The transverse-field Ising model on a vertex-sharing pair of tetrahedra, at Γ = 1

With Pauli matrices on 7 sites, H = C − Γ Σ Xᵢ and C = Σ J ZᵢZⱼ over 12 bonds:
J = 1 on 1–2, 1–3, 1–4, 2–3, 2–4, 3–4, 4–5, 4–6, 4–7, 5–6, 5–7, 6–7
Bound the lowest energy E₀.

Bounds are rounded outwards (lower ones down, upper ones up), and the values g(b) are rounded down before they are summed. Errors come from the printed bounds.

C is least, −4, in 18 configurations, such as {1,4,5} down, which frustrates 1–4, 2–3, 4–5, 6–7. So −4 − 7×1 = −11 ≤ E₀ ≤ −7, the energy with every X = 1. Give each site half of its bonds' energy, of size at most ½Σ|J|. Xᵢ anticommutes with that, so E₀ ≥ −6×√(1² + 1.5²) − √(1² + 3²) ≥ −13.979. That ignores frustration. Sharing out only 0.2C, and bounding the rest by C's minimum, E₀ ≥ −0.8×4 − 6×√(1² + 0.3²) − √(1² + 0.6²) ≥ −10.631.

No off-diagonal element is positive, so E₀ ≥ min Hψ/ψ over configurations, for any ψ > 0 (Barta). Take ψ = r^(C/2) with r = 0.74. If flipping site i raises C by 2bᵢ, then Hψ/ψ = Σ g(bᵢ) with g(b) = −b/2 − 0.74ᵇ, which is at least −3.165 at b = 6, −2.3 at 4, −1.906 at 3, −1.548 at 2, −1.24 at 1, −1 at 0, −0.852 at −1, −0.827 at −2, −0.968 at −3, −1.335 at −4, −3.09 at −6. The worst configuration at each value of C:
C | configurations | down spins of the worst | Hψ/ψ
−4 | 18 | {1,4,5} | g(2) + 6g(1) ≥ −8.988
−2 | 48 | {1,4} | g(4) + 3g(1) + 3g(−1) ≥ −8.576
0 | 32 | {4} | g(6) + 6g(−1) ≥ −8.277
4 | 12 | {1,2} | 3g(1) + g(−2) + 3g(−3) ≥ −7.451
6 | 16 | {1} | g(3) + 2g(−1) + 3g(−3) + g(−4) ≥ −7.849
12 | 2 | {} | 6g(−3) + g(−6) ≥ −8.898
So Barta's bound is E₀ ≥ −8.988.

The eigenvector certifies −8.50410 ≤ E₀ ≤ −8.50409. It has mean X ≈ 0.89, and weight ≈ 0.38 on the 18 minima of C. Optimized Barta and Rayleigh bounds, with sizes counted after symmetry, and errors from that upper end relative to the 1.50409 that it gains below −7:
  log ψ ∝ C (1 parameter): −8.982 (32%) and −8.4955 (0.57%)
  a weight per bond (2 parameters): −8.948 (30%) and −8.4959 (0.54%)
  + ZᵢZⱼ at distance 2 (3 parameters): −8.805 (20%) and −8.5001 (0.27%)
  + any function of each bᵢ (8 parameters): −8.5124 (0.55%) and −8.50406 (<0.01%)
Minimizing ⟨H⟩ subject only to ⟨O†O⟩ ≥ 0 needs no enumeration. It gives −8.592 (5.8%; 11 moments) with O spanned by 1 and single Paulis, −8.592 (5.8%; 19 moments) with bond ZZ too and −8.50413 (<0.01%; 62 moments, 0.2 s) with all bond strings.

The two simple lower bounds at other fields, each retuned, with wC shared out among the sites and the rest bounded by C's minimum:
Γ | w | anticommutation ≥ | r | Barta ≥ | E₀ ≤
0.25 | 0.05 | −5.66 | 0.56 | −4.92 | −4.46
3 | 0.6 | −23.90 | 0.872 | −21.98 | −21.74
10 | 1 | −71.12 | 0.955 | −70.43 | −70.27